The third D level of three bosons on a centre of charge 4, by projecting the repulsion

Three identical spinless bosons of unit mass and charge −1 move around a fixed charge Z = 4. In the continuum and in atomic units, H = Σᵢ(pᵢ²/2 − 4/rᵢ) + Σᵢ<ⱼ 1/rᵢⱼ. The sector D has L = 2 and even parity, with multiplets at E₁ ≤ E₂ ≤ …. Enclose E₃.

Bounds and ranges are rounded outwards (lower ends down, upper ends up), with levels without repulsion and the blocks' levels rounded down. The shares kept and each step's gap come from the printed numbers.

Without repulsion the orbitals lie at −8/n², and D begins with 1s²3d at −16.889; 1s²4d at −16.5; 1s²5d at −16.32; 1s²6d at −16.223. So E₃ ≥ −16.32. As Z → ∞ the third level becomes 1s²5d. The hydrogenic Slater integrals of 1s²5d, in units of Z, are F⁰ = 5/8 for 1s²; F⁰ = 402821/10077696, G² = 99875/272097792 for 1s5d.

For a projector P on pair functions, Cauchy–Schwarz gives 1/r₁₂ ≥ P(P r₁₂ P)⁻¹P (Bazley). With a single function this replaces ⟨1/r₁₂⟩ by 1/⟨r₁₂⟩. At Z = 4 the three pairs of 1s²5d D are:
pair | number | ⟨1/r₁₂⟩ | ⟨r₁₂⟩ | share kept
1s² S | 1 | F⁰ = 2.500 | 0.5469 | 73%
1s5d D | 2 | F⁰ + G²/5 = 0.1602 | 8.635 | 72%
Summed over pairs, that keeps 2.06 of a repulsion of 2.82.

Let P cover all pairs from 1s, 3d–5d, so that a boson outside this set feels no repulsion. Lower all omitted orbitals of each l to the first of them, written for instance ≥6d (Fox). This comparison Hamiltonian splits into blocks. The inner block, with all three in the set, has 35 states, starting at −14.397, −14.292 and −14.054. The others have infinitely degenerate levels. Here are the lowest few, one for each symmetry of the core, which is named by its largest component:
1s² S + ≥6d: −14.172 − 8/36 ≥ −14.395
1s + ≥2p, ≥2p: −8.000 − 8/4 − 8/4 ≥ −12.000
The first undercuts −14.054, so E₃ ≥ −14.395.

Next we add hydrogenic shells or compact orbitals r^(l+j) exp(−8r), j = 0, 1, …, whose one-boson levels are also replaced by lower bounds. Compact (1,1) means one s and one p in all. At each step E₃ lies above the lesser of the two block columns, and below full CI in the same orbitals, all verified in interval arithmetic. Gaps are relative to 2.586, the best CI energy's rise above −16.32, and times leave out the integrals and the other moves.
step | added | states | inner block's third level | lowest other block | CI | gap | seconds | other moves tried, and their gaps
1 | 1s, 3d–5d | 35 | −14.054 | S + ≥6d at −14.395 | −13.162 | 48% | 0.02 | –
2 | 6d–7d | 135 | −14.252 | S + ≥8d at −14.297 | −13.579 | 28% | 0.02 | compact (1,1): 33%
3 | compact (1,1) | 172 | −13.944 | S + ≥8d at −13.988 | −13.642 | 13% | 0.02 | 8d–9d: 26%
4 | compact (2,2,1) | 346 | −13.821 | S + ≥8d at −13.865 | −13.705 | 6.2% | 0.08 | 8d–9d: 12%
5 | compact (3,3,2,1) | 719 | −13.784 | S + ≥8d at −13.829 | −13.726 | 4.0% | 0.07 | 8d–9d: 4.4%
6 | 8d–9d | 1198 | −13.784 | S + ≥10d at −13.784 | −13.727 | 2.2% | 0.1 | compact (5,4,3,2): 3.2%
7 | compact (5,4,3,2) | 2156 | −13.770 | S + ≥10d at −13.770 | −13.734 | 1.4% | 0.2 | 10d: 2.2%; 4f: 2.2%
8 | compact (7,6,5,4,3) | 6777 | −13.759 | S + ≥10d at −13.759 | −13.734 | 0.97% | 0.4 | 10d: 1.4%; 4f: 1.4%
9 | 4f | 7480 | −13.759 | S + ≥10d at −13.759 | −13.734 | 0.97% | 0.7 | 10d: 0.97%
Step 2 moves the limiting block's ≥6d to ≥8d, worth 8(1/36 − 1/64) = 0.0972, and the bound, now set by S + ≥8d, gains 0.098. Step 6 moves the limiting block's ≥8d to ≥10d, worth 8(1/64 − 1/100) = 0.0450, and the bound, now set by the inner block, gains 0.045. Thus −13.759 ≤ E₃ ≤ −13.734, from step 9.

These diagnostics are uncertified, and use unrounded values. The last CI state's repulsion of 2.35 comes mainly from the pair symmetries below. The fourth column is the share that the projection misses in each step's own CI state. The last is how far the third inner level, whichever state that then is, falls if this symmetry's repulsion is dropped.
symmetry | pairs | repulsion | missed at steps 1–9 | fall
S | 1.00 | 2.19 | 27%, 27%, 6.4%, 2.8%, 1.9%, 1.9%, 1.5%, 1.0%, 1.0% | 2.32
D | 2.00 | 0.159 | 24%, 0.54%, 0.55%, 0.53%, 0.49%, 0.39%, 0.35%, 0.26%, 0.24% | 0.239
In all 0.023 is missed, 98% of it in S pairs, against a last gap of 0.025. Traces aside, the CI state (in brackets, the inner block's) has 1.998 (1.998) s, 0.002 (0.002) p and 1.000 (1.000) d bosons, and in unscreened orbitals it includes 43% (45%) 1s²6d, 41% (40%) 1s²7d, 4.9% (4.3%) 1s²5d and 4.8% (4.9%) 1s²3d.

The D continuum starts at the lowest S level of two bosons, which a separate calculation puts in [−13.656, −13.655]. So E₃ is bound by 0.078 to 0.104. Step 9's other eigenvalues put E₁ in [−13.903, −13.877] and E₂ in [−13.805, −13.779]. With the inner block's next level in place of its third, the best step gives only E₄ ≥ −13.759, which proves no gap above E₃.

Beyond first order, Δ = E₃ + (51/50)Z² − 0.70509Z lies in [−0.260, −0.234]. Projection and CI at other charges give:
Z = 6 (1s, 3d–8d + 25 compact): E₃ in [−32.769, −32.724], Δ in [−0.280, −0.234]
Z = 10 (1s, 3d–8d + 25 compact): E₃ in [−95.278, −95.174], Δ in [−0.329, −0.224]